He in a trap, lowest ³S state: from a local energy fitted at a few configurations to a proof

Electrons 1 and 2 move around a fixed nucleus of charge 2. Their distances from it are a and b, and from each other u, and ∇ acts on the coordinates of both. A harmonic trap of frequency 0.6 pulls both towards the nucleus. E is the lowest level with orbital angular momentum 0 whose spatial wave function is antisymmetric in 1 and 2. In atomic units
  H = −∇²/2 + V, with V = −2/a − 2/b + 1/u + 9a²/50 + 9b²/50.
A large variational calculation gives E ≈ −0.88785 (computed). The task is to prove a lower bound without a basis set.

Use Hylleraas's coordinates s = a + b, t = a − b and u. Let p = ab, and let c = (a² + b² − u²)/(2ab) be the cosine of the angle at the nucleus. So V = 1/u − 2s/p + 9s²/100 + 9t²/100, and the configurations are |t| ≤ u ≤ s. The lowest state is unique and has no nodes beyond those that its symmetry forces, so it is χ times a function of s, t and u that is even in t, where χ = st. As ∇²χ = 0, ∇²(χf) = χΔf, where Δf = ∇²f + 2∇χ·∇f/χ. Then
  |∇s|² = 2, |∇t|² = 2, |∇u|² = 2, ∇s·∇t = 0, ∇s·∇u = s(1 − c)/u, ∇t·∇u = t(1 + c)/u, Δs = 4/s + 2s/p, Δt = 4/t − 2t/p, Δu = 8/u.

The local energy of φ = χ exp(−S) is
  W = Hφ/φ = V + ΔS/2 − |∇S|²/2.
For any state ψ of this form, integration by parts gives ⟨ψ|H − W|ψ⟩ = ∫|∇ψ − ψ∇φ/φ|²/2 ≥ 0, so E ≥ inf W (Barta's inequality). Here S must be finite inside the region. It may have cusps, but no kink across a surface, which would add a delta function to W. It is easy to choose the coefficients that maximize the lowest W on a sample of configurations, but that proves nothing, since the optimum tends to push W down wherever it is not sampled. So minimize W numerically to find a counterexample, a simple configuration where W is lower, add it to the sample, and optimize again. The coefficients are rounded one at a time, optimizing the rest again. Rounding can lower W a little. The final bound is a round number just below inf W, and its gap to E comes from the printed numbers. Where W can diverge, the constraint is that its leading coefficient is not negative. Limits are for ε → 0⁺.

Take S = αs + βu + γ(a² + b²) + δ ln(3 + s² + t²) + η ln(2 + t²), for which
  ∂S/∂s = α + γa + γb + 2δs/(3 + s² + t²),
  ∂S/∂t = γa − γb + 2ηt/(2 + t²) + 2δt/(3 + s² + t²),
  ∂S/∂u = β,
  ΔS = 4α/s + 8β/u + 12γ + 4γa/s + 4γa/t + 4γb/s − 4γb/t + 2αs/p + 12η/(2 + t²) − 4ηt²/(p(2 + t²)) − 8ηt²/(2 + t²)² + 24δ/(3 + s² + t²) + 4δs²/(p(3 + s² + t²)) − 4δt²/(p(3 + s² + t²)) − 8δs²/(3 + s² + t²)² − 8δt²/(3 + s² + t²)².
The last two terms of S were picked by scanning about 60 simple ones, with constants sized from the variational wave function. That scan already optimized S over all configurations, and proved E ≥ −0.99 with
  S = 2.1s − 0.05u + 0.095(a² + b²) − 1.03 ln(3 + s² + t²) + 0.14 ln(2 + t²).
Here the coefficients are found again from a sample, and the known optimum's gap to E sets how finely to round, and when to stop.

Begin with a sample of typical configurations, drawn at random from the variational wave function and moved to the nearest points of a coarse grid:
  s = 2.4, t = 2, u = 2.2 (87° apart as seen from the nucleus): W ≈ −9.576 + 6.288α + 1.818β + 10γ + 1.328δ − 2.475η − (α + 0.5207β + 2.4γ + 0.3762δ)² − (0.8538β + 1.113γ + 0.1745δ + 0.3711η)² − (1.662γ + 0.2604δ + 0.5539η)²
  s = 2.2, t = 1, u = 2 (124° apart as seen from the nucleus): W ≈ −3.558 + 3.201α + 2β + 10γ + 1.964δ + 0.8611η − (α + 0.8594β + 2.2γ + 0.4977δ)² − (0.5113β + 0.2139γ + 0.04839δ + 0.1426η)² − (0.9769γ + 0.221δ + 0.6512η)²
  s = 2.5, t = 2, u = 2 (in line on the same side of the nucleus): W ≈ −7.466 + 5.244α + 2β + 10γ + 1.276δ − 1.815η − (α + 2.5γ + 0.3774δ)² − (β + 2γ + 0.3019δ + 0.6667η)²
  s = 1.2, t = 1, u = 1 (in line on the same side of the nucleus): W ≈ −20.599 + 12.576α + 4β + 10γ + 3.3467δ − 4.5051η − (α + 1.2γ + 0.44118δ)² − (β + γ + 0.36765δ + 0.66667η)²
  s = 2.5, t = 1, u = 2 (98° apart as seen from the nucleus): W ≈ −2.657 + 2.705α + 2β + 10γ + 1.675δ + 1.048η − (α + 0.7143β + 2.5γ + 0.4878δ)² − (0.6999β + 0.3062γ + 0.05974δ + 0.2041η)² − (0.952γ + 0.1858δ + 0.6346η)²
  s = 3.2, t = 2, u = 2.2 (43° apart as seen from the nucleus): W ≈ −2.366 + 2.676α + 1.818β + 10γ + 0.9684δ − 0.2991η − (α + 0.1958β + 3.2γ + 0.3712δ)² − (0.9806β + 1.604γ + 0.1861δ + 0.5348η)² − (1.194γ + 0.1385δ + 0.398η)²

Round 1. The best coefficients for the sample are about η = −0.17, δ = −1.2, γ = 0.27, β = 0.04 and α = 1.807, and the lowest W in it is then −0.890.
A counterexample is s = ε + ε², t = ε, u = ε (both at the nucleus, in line on the same side of the nucleus), where
  ε²W → 2α − 4.
With these coefficients that is −0.39, so W → −∞. Add it to the sample.

Round 2. The best coefficients for the sample are about η = 0.059, δ = −1.5, γ = 0.227, β = 0.049 and α = 2.001, and the lowest W in it is then −0.910.
A counterexample is s = 2 + ε, t = 2, u = 2 (electron 2 at the nucleus, in line on the same side of the nucleus), where
  εW → 2α − 4η/3 − 4.
With these coefficients that is −0.077, so W → −∞. Add it to the sample.

Round 3. The best coefficients for the sample are about η = 0, δ = −1.6, γ = 0.245, β = 0.015 and α = 2.001, and the lowest W in it is then −0.914.
A counterexample is s = 20, t = 0, u = 20 (in line on opposite sides of the nucleus), where
  W ≈ 35.65 + 0.3α + 0.2β + 10γ + 0.03978δ + 3η − (α + β + 20γ + 0.09926δ)².
With these coefficients that is −7.02. Add it to the sample.

Round 4. The best coefficients for the sample are about η = 0, δ = −1.47, γ = 0.22, β = −0.01 and α = 2.001, and the lowest W in it is then −0.916.
A counterexample is s = 8, t = 0, u = 8 (in line on opposite sides of the nucleus), where
  W ≈ 4.885 + 0.75α + 0.5β + 10γ + 0.2415δ + 3η − (α + β + 8γ + 0.2388δ)².
With these coefficients that is −3.33. Add it to the sample.

Round 5. The best coefficients for the sample are about η = 0.091, δ = −1.3, γ = 0.156, β = −0.037 and α = 2.061, and the lowest W in it is then −0.933.
A counterexample is s = 1.4 + ε, t = 1.4, u = 1.4 (electron 2 at the nucleus, in line on the same side of the nucleus), where
  εW → 2α − 140η/99 − 4.
With these coefficients that is −0.0067, so W → −∞. Add it to the sample.

Round 6. The best coefficients for the sample are about η = 0.055, δ = −1.26, γ = 0.159, β = −0.049 and α = 2.04, and the lowest W in it is then −0.935.
A counterexample is s = 1, t = 0, u = 1 (in line on opposite sides of the nucleus), where
  W ≈ −6.91 + 6α + 4β + 10γ + 4.75δ + 3η − (α + β + γ + 0.5δ)².
With these coefficients that is −1.406. Add it to the sample.

Round 7. The best coefficients for the sample are about η = 0.038, δ = −1.04, γ = 0.135, β = −0.043 and α = 2.027, and the lowest W in it is then −0.953.
A counterexample is s = 5, t = 1, u = 5 (in line on opposite sides of the nucleus), where
  W ≈ 0.87333 + 1.2333α + 0.8β + 10γ + 0.56599δ + 1.4444η − (α + β + 5γ + 0.34483δ)² − (γ + 0.068966δ + 0.66667η)².
With these coefficients that is −1.144. Add it to the sample.

Round 8. The best coefficients for the sample are about η = 0.044, δ = −1.02, γ = 0.123, β = −0.062 and α = 2.032, and the lowest W in it is then −0.955.
A counterexample is s = 1.4, t = 0, u = 1.4 (in line on opposite sides of the nucleus), where
  W ≈ −4.824 + 4.286α + 2.857β + 10γ + 3.714δ + 3η − (α + β + 1.4γ + 0.5645δ)².
With these coefficients that is −1.172. Add it to the sample.

Round 9. The best coefficients for the sample are about η = 0.15, δ = −1.05, γ = 0.099, β = −0.033 and α = 2.107, and the lowest W in it is then −0.971.
A counterexample is s = 3, t = 1.5, u = 3 (in line on opposite sides of the nucleus), where
  W ≈ −2.2097 + 2.4444α + 1.3333β + 10γ + 1.1819δ + 0.28604η − (α + β + 3γ + 0.42105δ)² − (1.5γ + 0.21053δ + 0.70588η)².
With these coefficients that is −1.033. Add it to the sample.

Round 10. The best coefficients for the sample are about η = 0.087, δ = −0.92, γ = 0.095, β = −0.058 and α = 2.062, and the lowest W in it is then −0.975.
No configuration is much lower now. With S = 2.062s − 0.058u + 0.095(a² + b²) − 0.92 ln(3 + s² + t²) + 0.087 ln(2 + t²), the inequality W ≥ −1, with its denominators cleared, was verified rigorously for all configurations by Bernstein subdivision. That proves E ≥ −1, which leaves a gap of 0.11 to the computed E. This bound is worse than the −0.99 that the scan had already proved. Without rounding, the lowest W in the sample could reach −0.973 (computed). So no coefficients can give more than about that, and the rest of the gap needs more terms.